Four polarized electrons on a sphere around a monopole

Four polarized electrons move on a continuous sphere of radius R = 2 bohr, pierced evenly by five flux quanta (all Landau levels, no Zeeman term). In units of R and ħ²/mR², and with kinetic momenta π, H = Σ½πᵢ² + ΣV over six pairs, with V = 2/r along the chord r. E is the lowest level with L = 4.

Bounds are rounded outwards (lower ones down, upper ones up). Gaps come from the printed numbers.

Shells l = 5/2, 7/2, 9/2, 11/2, … have energies 1.25, 4.75, 9.25, 14.75, … This symmetry first occurs in the configuration (5/2)⁴, and has 1, 3, 8, 3, 5, 14, 3, … multiplets at kinetic energies 5, 8.5, 12, 13, 15.5, 16.5, 18.5, … So r ≤ 2 gives E ≥ 5 + 6 × 1 = 11.

In Legendre polynomials 1/r = ΣPₖ and r = 4/3 − (4/5)P₁ − (4/21)P₂ − (4/45)P₃ − (4/77)P₄ − … By exchange symmetry and angular momentum J, that state and the first of some other symmetries have these numbers of pairs.
pair | J | ⟨1/r⟩ = ⟨P₀⟩ + ⟨P₁⟩ + … | ⟨r⟩ | L = 4 | L = 2 | L = 0
(5/2)², antisymmetric | 0 | 1 − 5/7 + 5/14 − 5/42 + 1/42 + … = 6/11 | 24/13 | 1/3 | 1/3 | 4/3
(5/2)², antisymmetric | 2 | 1 − 23/49 + 1/28 + 29/588 − 1/84 + … = 325/539 | 1700/1001 | 5/3 | 8/3 | 5/3
(5/2)², antisymmetric | 4 | 1 + 5/49 − 5/28 − 95/1764 − 1/252 + … = 4199/4851 | 1292/1001 | 4 | 3 | 3
For L = 4, first order is 5 + 2 × (0.1818 + 1.0049 + 3.4624), so E ≤ 14.299. Bazley's V ≥ Π(ΠV⁻¹Π)⁻¹Π, with Π projecting on this configuration, puts 1/⟨r⟩ for ⟨1/r⟩, giving 5 + 2 × (0.1806 + 0.9814 + 3.0991) ≈ 13.522, but the untouched levels start at 8.5, so only that much is proved.

Projecting V + c on all products under a kinetic cut leaves the others above cut − 6c. For example 1/(V + 3.1) ≈ 0.209 − 0.0545P₁ − 0.0326P₂ − 0.0217P₃ − … Against Rayleigh–Ritz there, relative to the Coulomb shift 9.06:
cut | multiplets | c | lower | upper | gap | time
12 | 4 | 0 | 12.000 | 14.138 | 24% | 20 ms
16.5 | 20 | 0.4 | 13.973 | 14.087 | 1.3% | 50 ms
21 | 57 | 1.1 | 14.016 | 14.070 | 0.60% | 0.14 s
26.5 | 124 | 2 | 14.034 | 14.064 | 0.33% | 0.39 s
33 | 249 | 3.1 | 14.045 | 14.060 | 0.17% | 1.8 s
At the last cut c = 0 would give 14.036. Altogether 14.045 ≤ E ≤ 14.060. In the trial state's main configurations, the projected (and trial) state has weight 0.956 (0.955) in (5/2)⁴, 0.036 (0.037) in (5/2)³(7/2), 0.005 (0.005) in (5/2)²(7/2)² and 0.001 (0.001) in (5/2)²(7/2)(9/2), and its pairs average P₁ ≈ −0.155 (−0.156), P₂ ≈ −0.092 (−0.093) and P₃ ≈ −0.020 (−0.021).

The same method encloses those other symmetries' lowest levels.
symmetry | first in | first order | lowest level | against E
L = 2 | (5/2)⁴ | 5 + 2 × (0.1818 + 1.6079 + 2.5968) ≈ 13.773 | [13.601, 13.624] | 0.421 to 0.459 below
L = 0 | (5/2)⁴ | 5 + 2 × (0.7273 + 1.0049 + 2.5968) ≈ 13.658 | [13.549, 13.575] | 0.470 to 0.511 below